The transverse-field Ising model on a 7-site fragment of the face-centred cubic lattice, at Γ = 4

With Pauli matrices on 7 sites, H = C − Γ Σ Xᵢ and C = Σ J ZᵢZⱼ over 12 bonds:
J = −1 on 1–3, 1–4, 2–4, 2–6, 3–4, 3–5, 3–6, 3–7, 4–6, 4–7, 5–6, 6–7
Bound the lowest energy E₀.

Bounds are rounded outwards (lower ones down, upper ones up), and the values g(b) are rounded down before they are summed. Errors come from the printed bounds.

C is least, −12, in 2 configurations, such as all up. So −12 − 7×4 = −40 ≤ E₀ ≤ −28, the energy with every X = 1. Give each site half of its bonds' energy, of size at most ½Σ|J|. Xᵢ anticommutes with that, so E₀ ≥ −3×√(4² + 1²) − √(4² + 1.5²) − 3×√(4² + 2.5²) ≥ −30.793.

No off-diagonal element is positive, so E₀ ≥ min Hψ/ψ over configurations, for any ψ > 0 (Barta). Take ψ = r^(C/2) with r = 0.87. If flipping site i raises C by 2bᵢ, then Hψ/ψ = Σ g(bᵢ) with g(b) = −b/2 − 4×0.87ᵇ, which is at least −4.494 at b = 5, −4.135 at 3, −4.028 at 2, −3.98 at 1, −4 at 0, −4.098 at −1, −4.285 at −2, −4.575 at −3, −5.526 at −5. The worst configuration at each value of C:
C | configurations | down spins of the worst | Hψ/ψ
−12 | 2 | {} | 3g(5) + g(3) + 3g(2) ≥ −29.701
−8 | 6 | {1} | g(5) + 3g(3) + 2g(2) + g(−2) ≥ −29.24
−6 | 2 | {1…6} | 3g(3) + 3g(2) + g(−3) ≥ −29.064
−4 | 6 | {1,2} | 3g(3) + g(2) + g(1) + 2g(−2) ≥ −28.983
−2 | 30 | {3} | 2g(3) + g(2) + g(1) + 2g(0) + g(−5) ≥ −29.804
0 | 26 | {1,2,5} | g(3) + 3g(1) + 3g(−2) ≥ −28.93
2 | 30 | {2,3} | 3g(1) + 2g(0) + g(−2) + g(−5) ≥ −29.751
4 | 24 | {3,4} | g(1) + 2g(0) + g(−1) + g(−2) + 2g(−3) ≥ −29.513
6 | 2 | {3,4,6} | 3g(−1) + 3g(−2) + g(−3) ≥ −29.724
So Barta's bound is E₀ ≥ −29.804.

The eigenvector certifies −28.99590 ≤ E₀ ≤ −28.99589. It has mean X ≈ 0.95, and weight ≈ 0.084 on the 2 minima of C. Optimized Barta and Rayleigh bounds, with sizes counted after symmetry, and errors from that upper end relative to the 0.99589 that it gains below −28:
  log ψ ∝ C (1 parameter): −29.780 (79%) and −28.980 (1.6%)
  a weight per bond (3 parameters): −29.754 (76%) and −28.982 (1.4%)
  + ZᵢZⱼ at distance 2 (6 parameters): −29.125 (13%) and −28.99538 (0.051%)
  + any function of each bᵢ (10 parameters): −29.0013 (0.54%) and −28.99589 (<0.01%)
Minimizing ⟨H⟩ subject only to ⟨O†O⟩ ≥ 0 needs no enumeration. It gives −29.044 (4.8%; 21 moments) with O spanned by 1 and single Paulis, −29.044 (4.8%; 39 moments) with bond ZZ too and −28.99594 (<0.01%; 163 moments, 0.2 s) with all bond strings.

The two simple lower bounds at other fields, each retuned:
Γ | anticommutation ≥ | r | Barta ≥ | E₀ ≤
0.25 | −12.16 | 0.49 | −12.24 | −12.07
1 | −14.13 | 0.656 | −13.94 | −13.19
3 | −24.56 | 0.832 | −23.56 | −22.50
10 | −71.19 | 0.9489 | −70.64 | −70.33